The mixture A₁₀B₆ in a one-dimensional trap, with contact forces

Ten bosons A of mass 1 and six bosons B of mass 1 move in ℝ, each with p²/2m + ½mx² (ħ = ω = 1). A pair at distance r has V = 0 for AA, V = −0.2δ(r) for AB and V = 0.1δ(r) for BB. E is the ground-state energy.

Bounds, including those on the pairs' levels, are rounded outwards (lower ones down, upper ones up). The gap and percentages come from the printed numbers.

The total mass is 10 + 6 = 16. Post's identity makes H − 1/2 a sum of pair terms ½wp² + ½kr² + V, with k = mm′/16 and w = (m + m′)²/(16mm′). For gδ(r) the lowest level is η√(wk), where 2Γ(¾ − η/2)/Γ(¼ − η/2) = −γ and γ = g/(w³k)^¼.
pair | number | k | w | √(wk) | γ | η | level ≥
AA | 45 | 1/16 | 1/4 | 0.1250 | 0 | 0.5000 | 0.0625
AB | 60 | 1/16 | 1/4 | 0.1250 | −1.13137 | −0.5038 | −0.0630
BB | 15 | 1/16 | 1/4 | 0.1250 | 0.5657 | 0.7580 | 0.0947
So E ≥ 0.5 + 45 × 0.0625 − 60 × 0.0630 + 15 × 0.0947 = 0.9530.

The internal kinetic energy of A₁₀ and B₆ can be reshared, since any normalized mix of pᵢ − P/N, pⱼ − P′/N′ and two species' relative momentum is conjugate to r, with P and P′ their total momenta. A share s from N bosons of total mass M gives like pairs w = 4s/M, and n unlike pairs √w = Σ√(s(N − 1)²/Mn) + √((M + M′)²/16MM′n). A gives 0.25 (was 5/8) to AA and 0.75 (was 3/8) to AB; B gives 0.87 (was 5/8) to AB and 0.13 (was 3/8) to BB (20 ms to optimize).
pair | w, rounded down | √(wk) | γ | η | level ≥
AA | 0.25 × 2/5 ≥ 0.10000 | 0.07906 | 0 | 0.5000 | 0.0395
AB | [√(0.75 × 27/200) + √(0.87 × 5/72) + √(1/225)]² ≥ 0.39773 | 0.1577 | −0.79867 | −0.1207 | −0.0191
BB | 0.13 × 2/3 ≥ 0.086666 | 0.07360 | 1.252 | 0.9535 | 0.0701
Now E ≥ 0.5 + 45 × 0.0395 − 60 × 0.0191 + 15 × 0.0701 = 2.1830.

From above take exp(−½Σar²), with a = 0.068 for AA, 0.11 for AB and 0.048 for BB. A pair has ⟨r²⟩ = (1/2)R and ⟨δ⟩ = 1/√(πR), where R is its resistance in a network of conductances a. Modes within A have stiffness 10 × 0.068 + 6 × 0.11 = 1.34 and within B have stiffness 10 × 0.11 + 6 × 0.048 = 1.388. Energies are rounded up.
pair | R | (1/4)a(1/m + 1/m′) | (1/4)kR | ⟨V⟩ | all such pairs
AA | 2/1.34 ≈ 1.493 | 0.03400 | 0.02333 | 0 | 2.57985
AB | (9/10)/1.34 + (5/6)/1.388 + 1/6.600 ≈ 1.4235 | 0.05500 | 0.02225 | −0.09457 | −1.03920
BB | 2/1.388 ≈ 1.4409 | 0.02400 | 0.02252 | 0.04701 | 1.40295
With the centre of mass, E ≤ 3.4436.

So 2.1830 ≤ E ≤ 3.4436. The gap 1.2606 is 20% of the trial state's Σ|⟨V⟩| = 6.38, and resharing closed 49% of Post's. Gaussians of the unrounded widths overshoot the reshared levels by totals of 0.0261 for AA, 0.9977 for AB and 0.2170 for BB, leaving 0.0198 for the trial state's extra kinetic energy and rounding. Attraction wins, as E is below the free 8.

Changing only AB gives:
V for AB | A's share to AB | Post | reshared | upper
0.2δ(r) | 0.39 | 11.675 | 11.676 | 12.896
−0.1δ(r) | 0.57 | 5.477 | 5.697 | 6.138
−0.4δ(r) | 0.931 | −14.125 | −7.219 | −2.985